The lowest P° level of three bosons on a centre of charge 11, from its neighbours in Z

Three identical spinless bosons of unit mass and charge −1 move around a fixed charge Z = 11. In the continuum and in atomic units, H = Σᵢ(pᵢ²/2 − 11/rᵢ) + Σᵢ<ⱼ 1/rᵢⱼ. The sector P° has L = 1 and odd parity, with multiplets at E₁ ≤ E₂ ≤ …. Separate calculations give lower bounds on E₁ for two other values of the attracting charge Z, and for each a trial state with kinetic energy at most T, ⟨Σ1/rᵢ⟩ at least A and repulsion at most B:
Z | E₁ ≥ | T | A | B
10 | −101.80027 | 101.80005 | 21.35660 | 9.96596
18 | −344.64834 | 344.64784 | 39.35564 | 19.10580
What do these prove about E₁ at Z = 11, with no new integrals?

Bounds are rounded outwards (lower ones down, upper ones up), with square roots rounded up and E₁/Z² down. Gaps come from the printed bounds.

E₁ is a minimum over states, so each row gives an upper bound T − 11A + B. Shrinking all lengths by s makes that s²T − s(11A − B), whose least value is −(11A − B)²/(4T).
From Z = 10: 11A − B = 224.95664, so E₁ ≤ −123.15659 as it stands, and E₁ ≤ −124.27668 at s ≈ 1.1049.
From Z = 18: 11A − B = 413.80624, so E₁ ≤ −69.15840 as it stands, and E₁ ≤ −124.21055 at s ≈ 0.6003.

Without repulsion the sector begins with 1s²2p at −136.125, so E₁ ≥ −(9/8)Z² ≥ −136.125. Gaps below are measured from −124.27668, relative to the 11.84832 between these two.

1. In lengths 1/Z, H/Z² has a unit attracting charge and a positive repulsion of strength 1/Z. So E₁/Z² can only rise as Z falls, and E₁ ≥ (11/18)² × (−344.64834) ≥ −128.71127, a gap of 37%.
2. A minimum of linear functions of Z is concave, and lies above its chords. As 11 = (7/8)·10 + (1/8)·18, E₁ ≥ (7/8)(−101.80027) + (1/8)(−344.64834) ≥ −132.15628, a gap of 67%. Even −(9/8)Z² alone would lose (9/8) × 1 × 7 = 7.88 to this chord, against the 7.88 lost here.
3. Likewise E₁/Z² is concave in 1/Z. As 1/11 = (35/44)/10 + (9/44)/18, E₁ ≥ 121[(35/44)(−1.01800270) + (9/44)(−1.06372945)] ≥ −124.31007, a gap of 0.28%.
4. By the dilation above, √(−E₁) is a maximum of the linear functions (ZA − B)/(2√T), so it's convex in Z. Then √(−E₁) ≤ (7/8) × 10.0896120 + (1/8) × 18.5647069, and E₁ ≥ −124.30018, a gap of 0.20%.
5. Its slope never exceeds the limit √(9/8), so Z = 10 alone gives √(−E₁) ≤ 10.0896120 + 1 × 1.0606602, and E₁ ≥ −124.32858, a gap of 0.44%.

Thus −124.30018 ≤ E₁ ≤ −124.27668, by step 4. Uncertified, an interpolation of separate variational energies at Z = 4, 6, 10 and 18 gives E₁ ≈ −124.28154, and step 4 with those energies as inputs gives −124.29994. So of the gap of 0.02350, about 0.00486 is in the borrowed trial state, 0.01840 in the chord and 0.00024 in the given lower bounds.